Temple's bound for H₆⁵⁺ as a piece of the triangular lattice

Nuclei 1–6, each of charge 1, are fixed in the xy plane at (0,1), (2,1), (3,0), (5,0), (6,1) and (8,1), with x in units of 1.25 and y in units of 1.25√3. An electron in ℝ³, at distances r₁, …, r₆ from them, has H = −½Δ − 1/r₁ − … − 1/r₆ in atomic units. We enclose its ground energy E from a trial function's mean ⟨H⟩ and variance σ².

Bounds are rounded outwards (lower ones down, upper ones up), and gaps come from the printed numbers. Each basis's ⟨H⟩ and Eckart's numerator are rounded up, and ρ and Eckart's denominator down.

The point group C₂v makes the sites within {1,6}, {2,5} and {3,4} equivalent. The distances, which the sums use unrounded, are
site | to 1 | to 2 | to 3 | to 4 | to 5 | to 6 | others' charge/distance, summed | ⟨H⟩ in its 1s orbital
1 | 0 | 2.5 | 4.33 | 6.61 | 7.5 | 10 | 1.02 | −1.51
2 | 2.5 | 0 | 2.5 | 4.33 | 5 | 7.5 | 1.36 | −1.85
3 | 4.33 | 2.5 | 0 | 2.5 | 4.33 | 6.61 | 1.41 | −1.89

The ground state has no node, so the group leaves it unchanged, and all trial functions below are invariant too. If ρ is at most the next level of that symmetry, then ⟨(H−E)(H−ρ)⟩ ≥ 0, so E ≥ ⟨H⟩ − σ²/(ρ − ⟨H⟩) once ⟨H⟩ < ρ. Birman–Schwinger with N Sturmian shells on each of the 6 sites and a bounded tail certifies these floors under the first three such levels:
N | lowest | second | third | time
2 | −3.60 | −3.57 | −3.54 | 40 ms
4 | −2.33 | −2.18 | −2.05 | 40 ms
6 | −2.13 | −1.88 | −1.66 | 0.1 s
8 | −2.08 | −1.80 | −1.53 | 0.3 s
12 | −2.07 | −1.77 | −1.48 | 5.0 s
13 | −2.061 | −1.763 | −1.469 | 4.9 s
So take ρ = −1.77.

As a first trial function u, add up
e^(−0.5rᵢ²) + e^(−3rᵢ²) for i = 1,6;
e^(−0.1rᵢ²) + 6e^(−0.5rᵢ²) + 4e^(−3rᵢ²) for i = 2,5;
e^(−0.1rᵢ²) + 10e^(−0.5rᵢ²) + 6e^(−3rᵢ²) for i = 3,4.
With T = −½Δ and V = T − H, normalized u has ⟨T⟩ = 0.411, ⟨V⟩ = 2.427, ‖Tu‖² = 0.697, 2⟨Tu,Vu⟩ = 3.165 and ⟨V²⟩ = 6.794. So ⟨H⟩ is in [−2.017, −2.016] and σ² = ‖Hu‖² − ⟨H⟩² ≈ 0.697 − 3.165 + 6.794 − 4.064, from unrounded integrals, is at most 0.263, which gives E ≥ −2.017 − 0.263/0.246 ≥ −3.09.

Now give each site Gaussians with exponents 0.025×2.5ʲ, j = 0–31 for s, 1–10 for p, 1–6 for d and 2–4 for f, and keep their combinations of that symmetry; the interval integrals take 13 s. Temple uses the Ritz vector, and Lehmann's bound is Temple's maximized over the basis, which grows in j or in angular momentum, whichever gives the smaller σ². The split is the percentage of σ² within 0.12 of a site, from 0.12 to 1.2, and beyond 1.2 (uncertified).
basis | size | ⟨H⟩ | σ² ≤ | split | Temple | Lehmann | its gap/(−E)
s, j≤3 | 12 | −1.985 | 0.344 | 37/52/11 | −3.59 | −3.44 | 71%
s, j≤6 | 21 | −2.032 | 0.231 | 78/16/6 | −2.92 | −2.78 | 36%
s, j≤10 | 33 | −2.034 | 0.0668 | 61/17/22 | −2.29 | −2.28 | 12%
s, j≤15 | 48 | −2.034 | 0.0304 | 14/37/49 | −2.15 | −2.15 | 5.6%
sp, j≤15 | 108 | −2.0549 | 0.00644 | 63/12/25 | −2.078 | −2.077 | 1.1%
sp, j≤20 | 123 | −2.05498 | 0.00283 | 15/28/57 | −2.0650 | −2.0644 | 0.46%
spd, j≤20 | 177 | −2.05590 | 0.000627 | 66/15/19 | −2.0581 | −2.0580 | 0.10%
spd, j≤25 | 192 | −2.055904 | 0.000263 | 19/35/46 | −2.05683 | −2.05672 | 0.040%
spdf, j≤25 | 228 | −2.055942 | 6.86×10⁻⁵ | 67/15/18 | −2.05619 | −2.05615 | 0.010%
spdf, j≤31 | 246 | −2.0559425 | 2.93×10⁻⁵ | 22/36/42 | −2.056045 | −2.056014 | 0.0035%
In the last row Temple's bound is 2.93×10⁻⁵/0.286 ≈ 0.00010 under ⟨H⟩, and beats the Sturmian floor −2.061.

Raising the top exponent from 6.1 to 238 divides σ² by 3.5 and lifts Temple's bound by 0.63, while the unrounded ⟨H⟩ moves by 0.001. A missing cusp costs variance in proportion to (charge × ψ)² at the site. The best ψ has |ψ| = 0.036 at {1,6}, |ψ| = 0.21 at {2,5} and |ψ| = 0.36 at {3,4}, which, counting every site, predicts shares of 1%, 25% and 74%; within 0.12 of the sites, the row s, j≤6 has 1%, 26% and 73%.

Leaving out some of the 246 functions moves the two unrounded bounds as follows:
left out | ⟨H⟩ rises by | Lehmann falls by
j>10 | 6.1×10⁻⁶ | 0.13
exponents up to 0.0625 | 1.6×10⁻⁶ | 1.0×10⁻⁵
p | 0.0015 | 0.015
d | 0.00036 | 0.0040
f | 3.8×10⁻⁵ | 0.00057
those on {1,6} | 0.00048 | 0.00078
those on {2,5} | 0.015 | 0.011
those on {3,4} | 0.059 | 0.066

The second level's floor from N = 4, −2.18, is under E itself and can't serve as ρ. With ρ = −1.88 from N = 6, Temple's last gap would be 0.00017 in place of 0.00010. Ignoring symmetry, ρ couldn't exceed the first excited level, about −1.909 (uncertified), which would widen the gap at least 1.9-fold. Lehmann's method with two levels under ρ = −1.47 gives E ≥ −2.055977. Its floor for the second level of this symmetry, with the second Ritz value, puts that level in [−1.753899, −1.753831], which is [0.30204, 0.30215] above E. By Eckart's inequality, at most (⟨H⟩ − E)/(ρ − E) ≤ 3.5×10⁻⁵/0.285 ≤ 0.00013 of the last Ritz vector's squared norm lies outside the true state. Altogether −2.055977 ≤ E ≤ −2.0559425.